A sum of squares for spinless fermions on a tree of five sites

The c are fermion operators, and n = c†c. There are N particles. Enclose the lowest eigenvalue E₀ of
  (a) H = 4n₁n₂ + 4n₂n₃ + 4n₂n₄ + 4n₄n₅ − (2c†₁c₂ + 2c†₂c₃ + 2c†₂c₄ + c†₄c₅ + h.c.); N = 3
  (b) H = n₁n₂ + n₂n₃ + n₂n₄ + n₄n₅ − (c†₁c₂ + c†₂c₃ + c†₂c₄ + c†₄c₅ + h.c.); N = 2

Bounds are rounded outwards (lower ones down, upper ones up). Unless stated otherwise, percentages come from the rounded numbers as printed.

(a) The aim is to write the energy as a constant plus squares A†A, whose means cannot be negative. H is unchanged by complex conjugation and the site permutation (1 3). Average the ground state over the group that these generate, and write ≃ between operators that then have equal means. Then H ≃ −8c†₁c₂ − 4c†₂c₄ − 2c†₄c₅ + 8n₁n₂ + 4n₂n₄ + 4n₄n₅. Take
  A₁ = 3c₁ − 7c₂ + 5c₃ + 3c₄ − 7n₁c₂
    A₁†A₁ = 9n₁ + 49n₂ + 25n₃ + 9n₄ + 147n₁n₂ − (21c†₁c₂ − 15c†₁c₃ − 9c†₁c₄ + 35c†₂c₃ + 21c†₂c₄ − 15c†₃c₄ + 35n₁c†₂c₃ + 21n₁c†₂c₄ + h.c.) ≃ 34n₁ + 49n₂ + 9n₄ − 112c†₁c₂ + 30c†₁c₃ + 48c†₁c₄ − 42c†₂c₄ + 147n₁n₂ − 70n₁c†₂c₃ − 42n₁c†₂c₄
  A₂ = 5c†₄ + n₄c†₂ − 5n₅c†₄
    A₂†A₂ = 25 − 24n₄ − 25n₅ − n₂n₄ + 25n₄n₅ − (5c†₂c₄ − 5n₅c†₂c₄ + h.c.) ≃ 25 − 24n₄ − 25n₅ − 10c†₂c₄ − n₂n₄ + 25n₄n₅ + 10n₅c†₂c₄
  A₃ = 5c†₁ + 10c†₂ + 3c†₃ + 3c†₄ − 7n₃c†₂
    A₃†A₃ = 143 − 25n₁ − 100n₂ − 100n₃ − 9n₄ + 91n₂n₃ − (50c†₁c₂ + 15c†₁c₃ + 15c†₁c₄ + 9c†₂c₃ + 30c†₂c₄ + 9c†₃c₄ − 35n₃c†₁c₂ − 21n₃c†₂c₄ + h.c.) ≃ 143 − 125n₁ − 100n₂ − 9n₄ − 118c†₁c₂ − 30c†₁c₃ − 48c†₁c₄ − 60c†₂c₄ + 91n₁n₂ + 70n₁c†₂c₃ + 42n₁c†₂c₄
  A₄ = n₅ − c†₄c₂ + 4n₄n₅
    A₄†A₄ = n₂ + n₅ − n₂n₄ + 24n₄n₅ − (5n₅c†₂c₄ + h.c.) ≃ n₂ + n₅ − n₂n₄ + 24n₄n₅ − 10n₅c†₂c₄
  (Σn − 3) ≃ −3 + 2n₁ + n₂ + n₄ + n₅, whose mean is 0
Let W = A₁†A₁ + 2A₂†A₂ + A₃†A₃ + 2A₄†A₄ + 48(Σn − 3), and compare it with the energy term by term:
operator | coefficient in W | in 30H
c†₁c₂ | −112 − 118 = −230 | −240
c†₂c₄ | −42 + 2·(−10) − 60 = −122 | −120
c†₄c₅ | 0 | −60
n₁n₂ | 147 + 91 = 238 | 240
n₂n₄ | 2·(−1) + 2·(−1) = −4 | 120
n₄n₅ | 2·25 + 2·24 = 98 | 120
n₁ | 34 − 125 + 48·2 = 5 | 0
c†₁c₃ | 30 − 30 = 0 | 0
c†₁c₄ | 48 − 48 = 0 | 0
n₂ | 49 − 100 + 2 + 48 = −1 | 0
n₁c†₂c₃ | −70 + 70 = 0 | 0
n₄ | 9 + 2·(−24) − 9 + 48 = 0 | 0
n₁c†₂c₄ | −42 + 42 = 0 | 0
n₅c†₂c₄ | 2·10 + 2·(−10) = 0 | 0
n₅ | 2·(−25) + 2 + 48 = 0 | 0
1 | 2·25 + 143 + 48·(−3) = 49 | 0
So 30H ≃ W − 49 − 5n₁ + n₂ − 10c†₁c₂ + 2c†₂c₄ − 60c†₄c₅ + 2n₁n₂ + 124n₂n₄ + 22n₄n₅. As ⟨W⟩ ≥ 0 and products of n's have means in [0, 1] and the other terms in [−½, ½], E₀ ≥ (−49 − 5 − 5 − 1 − 30)/30 = −3.

For an upper bound, take the state (unnormalized; a ket lists its sites' occupations, and its own creation operators stand in the order of those sites):
  |11100⟩ − |11010⟩ − 2|11001⟩ − 5|10110⟩ − 5|10101⟩ − |10011⟩ − |01110⟩ − 2|01101⟩ + |00111⟩ on sites 1, 2, 3, 4 and 5, with ⟨c†₁c₂⟩ = ⟨c†₂c₃⟩ = 5/21, ⟨c†₂c₄⟩ = 1/7, ⟨c†₄c₅⟩ = 29/63, ⟨n₁n₂⟩ = ⟨n₂n₃⟩ = 2/21, ⟨n₂n₄⟩ = ⟨n₄n₅⟩ = 2/63
This gives −8·(5/21) − 4·(1/7) − 2·(29/63) = −214/63 from the hopping and 8·(2/21) + 8·(2/63) = 64/63 from the interaction. So ⟨H⟩ = −50/21 ≤ −2.3809.

Hence −3 ≤ E₀ ≤ −2.3809, a gap of 18% of the energy that the trial state gains by hopping (3.397). Numerically (uncertified) E₀ ≈ −2.4239, so the lower bound has 93% of the slack. Of the unrounded lower bound's slack in the ground state, in shares rounded to add up, the squares in turn hold 14%, under 1%, 13%, 7%, and the leftover terms 66%.

(b) Average as before. Then H ≃ −4c†₁c₂ − 2c†₂c₄ − 2c†₄c₅ + 2n₁n₂ + n₂n₄ + n₄n₅. Take
  A₁ = 3c₂ − 9c₄ + 8c₅
    A₁†A₁ = 9n₂ + 81n₄ + 64n₅ − (27c†₂c₄ − 24c†₂c₅ + 72c†₄c₅ + h.c.) ≃ 9n₂ + 81n₄ + 64n₅ − 54c†₂c₄ + 48c†₂c₅ − 144c†₄c₅
  A₂ = 4c₁ − 6c₂ + 4c₃ + 3c₄ − 2n₄c₂ − n₅c₄
    A₂†A₂ = 16n₁ + 36n₂ + 16n₃ + 9n₄ + 28n₂n₄ − 5n₄n₅ − (24c†₁c₂ − 16c†₁c₃ − 12c†₁c₄ + 24c†₂c₃ + 18c†₂c₄ − 12c†₃c₄ + 8n₄c†₁c₂ + 8n₄c†₂c₃ + 4n₅c†₁c₄ − 6n₅c†₂c₄ + 4n₅c†₃c₄ + h.c.) ≃ 32n₁ + 36n₂ + 9n₄ − 96c†₁c₂ + 32c†₁c₃ + 48c†₁c₄ − 36c†₂c₄ + 28n₂n₄ − 5n₄n₅ − 32n₄c†₁c₂ − 16n₅c†₁c₄ + 12n₅c†₂c₄
  A₃ = 2c†₂ + 3c†₄ + 4c†₅
    A₃†A₃ = 29 − 4n₂ − 9n₄ − 16n₅ − (6c†₂c₄ + 8c†₂c₅ + 12c†₄c₅ + h.c.) ≃ 29 − 4n₂ − 9n₄ − 16n₅ − 12c†₂c₄ − 16c†₂c₅ − 24c†₄c₅
  A₄ = 4c†₁ + 6c†₂ + 4c†₃ + 3c†₄ − 2n₄c†₂ − n₅c†₄
    A₄†A₄ = 77 − 16n₁ − 36n₂ − 16n₃ − 29n₄ − 5n₅ + 20n₂n₄ + 5n₄n₅ − (24c†₁c₂ + 16c†₁c₃ + 12c†₁c₄ + 24c†₂c₃ + 12c†₂c₄ + 12c†₃c₄ − 8n₄c†₁c₂ − 8n₄c†₂c₃ − 4n₅c†₁c₄ − 4n₅c†₂c₄ − 4n₅c†₃c₄ + h.c.) ≃ 77 − 32n₁ − 36n₂ − 29n₄ − 5n₅ − 96c†₁c₂ − 32c†₁c₃ − 48c†₁c₄ − 24c†₂c₄ + 20n₂n₄ + 5n₄n₅ + 32n₄c†₁c₂ + 16n₅c†₁c₄ + 8n₅c†₂c₄
  A₅ = c†₄c₂ − 4n₄n₅
    A₅†A₅ = n₂ − n₂n₄ + 16n₄n₅ − (4n₅c†₂c₄ + h.c.) ≃ n₂ − n₂n₄ + 16n₄n₅ − 8n₅c†₂c₄
  (Σn − 2) ≃ −2 + 2n₁ + n₂ + n₄ + n₅, whose mean is 0
Let W = 2A₁†A₁ + 5A₂†A₂ + 6A₃†A₃ + 5A₄†A₄ + 13A₅†A₅ − 7(Σn − 2):
operator | in W | in 240H
c†₁c₂ | 5·(−96) + 5·(−96) = −960 | −960
c†₂c₄ | 2·(−54) + 5·(−36) + 6·(−12) + 5·(−24) = −480 | −480
c†₄c₅ | 2·(−144) + 6·(−24) = −432 | −480
n₁n₂ | 0 | 480
n₂n₄ | 5·28 + 5·20 + 13·(−1) = 227 | 240
n₄n₅ | 5·(−5) + 5·5 + 13·16 = 208 | 240
n₂ | 2·9 + 5·36 + 6·(−4) + 5·(−36) + 13 − 7 = 0 | 0
c†₂c₅ | 2·48 + 6·(−16) = 0 | 0
n₄ | 2·81 + 5·9 + 6·(−9) + 5·(−29) − 7 = 1 | 0
n₅ | 2·64 + 6·(−16) + 5·(−5) − 7 = 0 | 0
n₁ | 5·32 + 5·(−32) − 7·2 = −14 | 0
c†₁c₃ | 5·32 + 5·(−32) = 0 | 0
c†₁c₄ | 5·48 + 5·(−48) = 0 | 0
n₄c†₁c₂ | 5·(−32) + 5·32 = 0 | 0
n₅c†₁c₄ | 5·(−16) + 5·16 = 0 | 0
n₅c†₂c₄ | 5·12 + 5·8 + 13·(−8) = −4 | 0
1 | 6·29 + 5·77 − 7·(−2) = 573 | 0
So 240H ≃ W − 573 + 14n₁ − n₄ − 48c†₄c₅ + 480n₁n₂ + 13n₂n₄ + 32n₄n₅ + 4n₅c†₂c₄. Thus E₀ ≥ (−573 − 1 − 24 − 2)/240 = −5/2 = −2.5.

For an upper bound, take the state:
  |11000⟩ + 3|10010⟩ + 3|10001⟩ − |01100⟩ + 3|01010⟩ + 4|01001⟩ + 3|00110⟩ + 3|00101⟩ + |00011⟩ on sites 1, 2, 3, 4 and 5, with ⟨c†₁c₂⟩ = ⟨c†₂c₃⟩ = 21/64, ⟨c†₂c₄⟩ = 5/32, ⟨c†₄c₅⟩ = 15/32, ⟨n₁n₂⟩ = ⟨n₂n₃⟩ = ⟨n₄n₅⟩ = 1/64, ⟨n₂n₄⟩ = 9/64
This gives −4·(21/64) − 2·(5/32) − 2·(15/32) = −41/16 from the hopping and 3·(1/64) + 9/64 = 3/16 from the interaction. So ⟨H⟩ = −19/8 = −2.375.

Hence −2.5 ≤ E₀ ≤ −2.375, a gap of 4.9% of the energy that the trial state gains by hopping (2.563). Numerically E₀ ≈ −2.3824, so the lower bound has 94% of the slack. The squares hold 7%, 8%, 16%, 9%, 2%, and the leftover terms 58%.